A local average in the hard-core lattice gas on the hyperkagome lattice with two types of bond

The infinite hyperkagome lattice has sites A to F in each cell (x,y,z). With a bare letter meaning cell 0, the bonds of type 1 are the translates of A–B(1,0,0), A–D, B–C, B–E, B–F(−1,0,−1), C–D, D–E(0,−1,0) and D–F; those of type 2 are the translates of A–C, A–F(0,0,−1), C–E and E–F(0,1,0). Each site holds n = 0 or 1 particles. The Boltzmann weight has a factor (1 − nᵢnⱼ) for each bond of type 1, (1/5)^(nᵢnⱼ) for each bond of type 2 and (1/3)^nᵢ for each site. Bound ⟨nᵢ⟩ on site E, averaged over the lattice's symmetries, in any periodic Gibbs state.

Bounds are rounded outwards (lower ones down, upper ones up), and the gaps between them come from the printed numbers.

Averaging over lattice symmetries keeps a state Gibbs. In a Gibbs state any finite set of free sites has Boltzmann probabilities given its boundary (the Dobrushin–Lanford–Ruelle equations), but the boundary's distribution is unknown. So any quantity's average lies between its least and greatest conditional mean, and terms that average to zero by symmetry may be added to it first. The tables give these conditional means, with one boundary state for each distinct row of means, and in each ⟨X⟩ is the wanted average. Boundary states that break an exclusion, or leave the free sites no allowed state, cannot occur and are left out.

Let site 0 = A be free, with the boundary 1 = B(1,0,0), 2 = D, 3 = C, 4 = F(0,0,−1). Take X = n₀ and Y = (n₃ + n₄)/2. By symmetry ⟨X⟩ = ⟨Y⟩.
boundary | odds 0:1 | X | Y | X − (X − Y) | X − (3/16)(X − Y)
0000 | 3:1 | 1/4 | 0 | 0 | 13/64
0001 | 15:1 | 1/16 | 1/2 | 0.500 | 0.145
0011 | 75:1 | 1/76 | 1 | 1.000 | 0.198
0100 | 1:0 | 0 | 0 | 0 | 0
0101 | 1:0 | 0 | 1/2 | 0.500 | 0.094
X − (X − Y) is least at 0000 and 0100, so ⟨X⟩ ≥ 0. X − (3/16)(X − Y) is greatest at 0000, so ⟨X⟩ ≤ 13/64.

Let sites 0 = A and 1 = B(1,0,0) be free, with the boundary 2 = D, 3 = C, 4 = F(0,0,−1), 5 = C(1,0,0), 6 = E(1,0,0). Take X = n₀, Y = n₃, V = n₁ and W = n₂. By symmetry ⟨X⟩ = ⟨Y⟩ and ⟨V⟩ = ⟨W⟩.
boundary | odds 00:01:10 | X | Y | V | W | X − (1/15)(X − Y) − (1/11)(V − W) | X − (3/19)(X − Y) − (4/19)(V − W)
00000 | 3:1:1 | 1/5 | 0 | 1/5 | 0 | 0.168 | 0.126
00001 | 3:0:1 | 1/4 | 0 | 0 | 0 | 0.233 | 4/19
00100 | 15:0:1 | 1/16 | 0 | 0 | 0 | 7/120 | 0.053
01000 | 15:5:1 | 1/21 | 1 | 5/21 | 0 | 0.089 | 0.148
01001 | 15:0:1 | 1/16 | 1 | 0 | 0 | 0.125 | 4/19
01100 | 75:0:1 | 1/76 | 1 | 0 | 0 | 0.079 | 0.169
10000 | 3:1:0 | 0 | 0 | 1/4 | 1 | 0.068 | 0.158
10001 | 1:0:0 | 0 | 0 | 0 | 1 | 0.091 | 4/19
X − (1/15)(X − Y) − (1/11)(V − W) is least at 00100, so ⟨X⟩ ≥ 7/120. X − (3/19)(X − Y) − (4/19)(V − W) is greatest at 00001, 01001 and 10001, so ⟨X⟩ ≤ 4/19.

Let sites 0 = A and 1 = C be free, with the boundary 2 = B(1,0,0), 3 = D, 4 = F(0,0,−1), 5 = B, 6 = E. Take X = (n₀ + n₁)/2 and Y = (n₄ + n₆)/2. By symmetry ⟨X⟩ = ⟨Y⟩.
boundary | odds 00:01:10:11 | X | Y | X − (X − Y) | X − (1/9)(X − Y)
00000 | 45:15:15:1 | 4/19 | 0 | 0 | 32/171
00001 | 225:15:75:1 | 23/158 | 1/2 | 0.500 | 0.185
00010 | 3:0:1:0 | 1/8 | 0 | 0 | 0.111
00101 | 1125:75:75:1 | 19/319 | 1 | 1.000 | 0.164
00110 | 15:0:1:0 | 1/32 | 1/2 | 0.500 | 0.083
01000 | 1:0:0:0 | 0 | 0 | 0 | 0
01001 | 1:0:0:0 | 0 | 1/2 | 0.500 | 0.056
01101 | 1:0:0:0 | 0 | 1 | 1.000 | 0.111
X − (X − Y) is least at 00000, 00010 and 01000, so ⟨X⟩ ≥ 0. X − (1/9)(X − Y) is greatest at 00000, so ⟨X⟩ ≤ 32/171.

Let sites 0 = A, 1 = B(1,0,0) and 2 = C(1,0,0) be free, with the boundary 3 = D, 4 = C, 5 = F(0,0,−1), 6 = E(1,0,0), 7 = D(1,0,0), 8 = A(1,0,0). Take X = (n₀ + n₂)/2, Y = n₁, V = (n₃ + n₇)/2 and W = (n₄ + n₅ + n₆ + n₈)/4. By symmetry ⟨Y⟩ = ⟨V⟩ and ⟨X⟩ = ⟨W⟩.
boundary | odds 000:001:010:100:101 | X | Y | V | W | X − (3/17)(Y − V) − (4/15)(X − W) | X − (3/43)(Y − V) − (2/17)(X − W)
000000 | 9:3:3:3:1 | 4/19 | 3/19 | 0 | 0 | 0.127 | 0.1747
000001 | 45:3:15:15:1 | 10/79 | 15/79 | 0 | 1/4 | 846/6715 | 0.128
000010 | 3:0:1:1:0 | 1/10 | 1/5 | 1/2 | 0 | 0.126 | 0.109
000100 | 45:3:0:15:1 | 5/32 | 0 | 0 | 1/4 | 0.181 | 0.167
000101 | 225:3:0:75:1 | 5/38 | 0 | 0 | 1/2 | 0.230 | 113/646
000110 | 3:0:0:1:0 | 1/8 | 0 | 1/2 | 1/4 | 0.247 | 0.1746
001001 | 225:15:0:15:1 | 1/16 | 0 | 0 | 1/2 | 0.179 | 0.114
001010 | 15:0:0:1:0 | 1/32 | 0 | 1/2 | 1/4 | 0.178 | 0.092
001101 | 1125:15:0:75:1 | 23/608 | 0 | 0 | 3/4 | 0.228 | 0.122
001110 | 15:0:0:1:0 | 1/32 | 0 | 1/2 | 1/2 | 0.244 | 0.121
010001 | 225:15:75:15:1 | 16/331 | 75/331 | 0 | 1/2 | 0.129 | 0.086
010010 | 15:0:5:1:0 | 1/42 | 5/21 | 1/2 | 1/4 | 0.130 | 0.069
011010 | 75:0:0:1:0 | 1/152 | 0 | 1/2 | 1/2 | 0.226 | 0.100
011101 | 5625:75:0:75:1 | 1/76 | 0 | 0 | 1 | 0.276 | 0.129
011110 | 75:0:0:1:0 | 1/152 | 0 | 1/2 | 3/4 | 0.293 | 0.129
100010 | 3:0:1:0:0 | 0 | 1/4 | 1 | 0 | 0.132 | 0.052
100110 | 1:0:0:0:0 | 0 | 0 | 1 | 1/4 | 0.243 | 0.099
101110 | 1:0:0:0:0 | 0 | 0 | 1 | 1/2 | 0.310 | 0.129
X − (3/17)(Y − V) − (4/15)(X − W) is least at 000001, so ⟨X⟩ ≥ 846/6715. X − (3/43)(Y − V) − (2/17)(X − W) is greatest at 000101, so ⟨X⟩ ≤ 113/646.

Using every such identity gives a linear program for the boundary states' probabilities. Each row below adds one set of free sites, which replaces any that it contains. Gaps are relative to |⟨nᵢ⟩|, which is 0.145 at the last row's midpoint.
region added | unknowns | ⟨nᵢ⟩ ≥ | ⟨nᵢ⟩ ≤ | gap | time
each single site | 13 | 0.110 | 0.190 | 55% | 0.01 s
A, C | 19 | 0.111 | 0.171 | 41% | 0.01 s
A, B(1,0,0) | 36 | 0.1388 | 0.1485 | 6.7% | 0.02 s
A, C, E | 45 | 0.1411 | 0.1483 | 5.0% | 0.02 s
A, B(1,0,0), C(1,0,0) | 42 | 0.1429 | 0.1482 | 3.7% | 0.02 s
F(0,0,−1), A, C, E | 63 | 0.1429 | 0.1479 | 3.4% | 0.02 s
E(0,−1,−1), F(0,0,−1), A, C, E | 99 | 0.1429 | 0.1479 | 3.4% | 0.04 s
C(0,−1,−1), E(0,−1,−1), F(0,0,−1), A, C, E | 177 | 0.1429 | 0.1479 | 3.4% | 0.1 s
A, C, E, F(0,1,0), A(0,1,1), C(0,1,1), E(0,1,1) | 321 | 0.1429 | 0.1479 | 3.4% | 0.6 s
F(0,0,−1), A, C, E, F(0,1,0), A(0,1,1), C(0,1,1), E(0,1,1) | 621 | 0.1429 | 0.1479 | 3.4% | 4 s

In row 8, the range is [0.0000, 0.2501] from one region and its own symmetries alone, [0.1333, 0.1646] with identities between single sites and [0.1429, 0.1479] with those between pairs. The largest shifts, in total variation, that each neighbour alone can cause in a site's distribution sum to as much as 4×1/4 = 1.00, so Dobrushin's criterion does not apply. With the weight (1/5)^(nᵢnⱼ) changed to w^(nᵢnⱼ), row 8 gives [0.1353, 0.1412] at w = 1/15, [0.1386, 0.1441] at w = 1/8, [0.1510, 0.1551] at w = 1/3 and [0.1618, 0.1649] at w = 1/2.